Casimir bounds for spins 1/2 on a triakis octahedron

All 14 sites have spin s = 1/2. H = Σ J Sᵢ·Sⱼ over 36 bonds:
J = 4 on the path 1–2–…–13, 1–4, 1–12, 2–7, 2–14, 3–6, 4–13, 5–10, 6–9, 8–11, 8–14, 10–13, 12–14
J = 1 on 2–4, 2–6, 2–8, 2–12, 4–6, 4–10, 4–12, 6–8, 6–10, 8–10, 8–12, 10–12
Bound E₀, the lowest of its 16,384 energies, by splitting H into solvable pieces.

Bounds are rounded outwards (lower ones down, upper ones up). Gaps, the slack and its shares come from the printed numbers.

If H is a sum of pieces, E₀ is at least the sum of their lowest eigenvalues. S(A) sums the spins on the sites A, so S(A)² = Σ s(s+1) + 2Σ Sᵢ·Sⱼ. Two such spins of sizes a and b, coupled to c (written a ⊗ b → c), have S(A)·S(B) = [c(c+1) − a(a+1) − b(b+1)]/2. Images are under the 48 symmetries generated by (3 14)(4 12)(5 11)(6 8), (2 4)(5 7)(8 10)(13 14) and (1 3 7 14)(4 6 8 12)(5 9 11 13).

Minimizing each bond, E₀ ≥ −24×4×(1/2)×(1/2 + 1) − 12×(1/2)×(1/2 + 1) = −81. That would need S₂·S(1,3,4,6,7,8,12,14) = −8×0.75 = −6, below its minimum −2.5.

A star is a site with some of its neighbours. A linear program shares the couplings among stars:
  0.5 S₂·S(1,3,4,6,7,8,12,14) ≥ −0.5×(1/2)×(4 + 1) = −1.25 [6 images]
  3.5 S₂·S(1,3,7,14) ≥ −3.5×(1/2)×(2 + 1) = −5.25 [6 images]
Pairs in several pieces get their full J: 3.5 + 0.5 = 4 on 1–2; 2×0.5 = 1 on 2–4 (and pairs equivalent by symmetry). So E₀ ≥ −6×1.25 − 6×5.25 = −39. No weights do better: ⟨Sᵢ·Sⱼ⟩ = −0.375 on 1–2; −0.25 on 2–4 (and images) obeys all such inequalities at this energy. But it makes S(1,2,4,12)² = 3 + 2×(−3×0.375 − 3×0.25) = −0.75, below its minimum 0.

Adding triangles and tetrahedra:
  3 S₂·S(1,3,7,14) ≥ −3×(1/2)×(2 + 1) = −4.5 [6 images]
  0.25 S(1,2,4)² ≥ 0.25×(1/2)×(3/2) = 0.1875 [24 images]
Pairs in several pieces get their full J: 3 + 2×0.5 = 4 on 1–2; 2×0.5 = 1 on 2–4 (and pairs equivalent by symmetry). Subtract the squares' s(s+1) terms, 18×0.75 = 13.5. So E₀ ≥ −6×4.5 + 24×0.1875 − 13.5 = −36. Bicliques such as S(2,4)·S(1,3,6,12) gain nothing.

S(A)², S(B)² and S(A)·S(B) commute, so mixed pieces are solvable too, bonded or not:
  2.5 S₂·S(1,3,7,14) ≥ −2.5×(1/2)×(2 + 1) = −3.75 [6 images]
  1.5 S₁·S(2,4,12) + 0.25 S(2,4,12)² is least at 1/2 ⊗ 3/2 → 1: 1.5×(−1.25) + 0.25×3.75 = −0.9375 [8 images]
Pairs in several pieces get their full J: 2.5 + 1.5 = 4 on 1–2; 2×0.5 = 1 on 2–4 (and pairs equivalent by symmetry). Subtract the squares' s(s+1) terms, 6×0.75 = 4.5. So E₀ ≥ −6×3.75 − 8×0.9375 − 4.5 = −34.5.

Any state's mean energy bounds E₀ from above. A collinear state with 2, 4, 6, 8, 10, 12 down frustrates 2–4, 2–6, 2–8, 2–12, 4–6, 4–10, 4–12, 6–8, 6–10, 8–10, 8–12, 10–12 and gives −24×1 + 12×0.25 = −21. In a coupled state Sᵢ acts as gᵢS(A) (projection theorem), with g = 1 at first. Joining A to B adds the energy K times the product S(A)·S(B), where K = Σ J gᵢgⱼ over the bonds between them:
  Align S(1,11,13,14) to 2: g = 1/4.
  Align S(2,4,8,10) to 2: g = 1/4, inner bonds 4×1×0.25 = 1.
  Align S(3,5,7,9) to 2: g = 1/4.
  S(1,11,13,14) with S₁₂, 2 ⊗ 1/2 → 3/2: product (3.75 − 6 − 0.75)/2 = −1.5, K = 4×4×(1/4) = 4, energy −6; g scales by (6 − 1.5)/3.75 = 6/5 and −1/5.
  S(3,5,7,9) with S₆, 2 ⊗ 1/2 → 3/2: product (3.75 − 6 − 0.75)/2 = −1.5, K = 4×4×(1/4) = 4, energy −6; g scales by (6 − 1.5)/3.75 = 6/5 and −1/5.
  S(1,11,12,13,14) with S(3,5,6,7,9), 3/2 ⊗ 3/2 → 3: product (12 − 3.75 − 3.75)/2 = 2.25, K = 0, energy 0; g scales by 1/2 and 1/2.
  S(1,3,5,6,7,9,11,12,13,14) with S(2,4,8,10), 3 ⊗ 2 → 1: product (2 − 12 − 6)/2 = −8, K = 16×4×(3/20)×(1/4) + 8×1×(−1/10)×(1/4) = 2.2, energy −17.6.
So E₀ ≤ 1 − 2×6 − 17.6 = −28.6, with S = 1.

method | certified E₀ | relative gap to −31.855
36 bonds | ≥ −81.000 | 154%
+ 1514 stars | ≥ −39.000 | 22%
+ 40 triangles and tetrahedra | ≥ −36.000 | 13%
+ 150 bicliques | ≥ −36.000 | 13%
14 pieces as above | ≥ −34.500 | 8.3%
SDP, ⟨O†O⟩ ≥ 0 for O linear in the spins (7 moments, <0.1 s) | ≥ −63.001 | 97.8%
SDP, O quadratic (102 moments, 0.2 s) | ≥ −32.330 | 1.5%
collinear | ≤ −21.000 | 34%
coupled | ≤ −28.600 | 10%
diagonalization (blocks ≤ 1001, 1 s) | −31.856 to −31.855 | 0

Uncertified ⟨Sᵢ·Sⱼ⟩, averaged over images, in the ground state (coupled state in brackets): −0.355 (−0.325) on 1–2, 0.189 (0.217) on 2–4. The last split's slack, −31.855 + 34.5 = 2.645, divides among its pieces by how far their means in that state (from unrounded correlations) exceed their minima:
piece | mean | minimum | share with images
1.5 S₁·S(2,4,12) + 0.25 S(2,4,12)² | −0.754 | −0.9375 | 56%
2.5 S₂·S(1,3,7,14) | −3.554 | −3.75 | 44%

Diagonalization finds S = 1 for the ground state. It puts other total spins, led by 0, above −27.194, so at least 4.661 higher.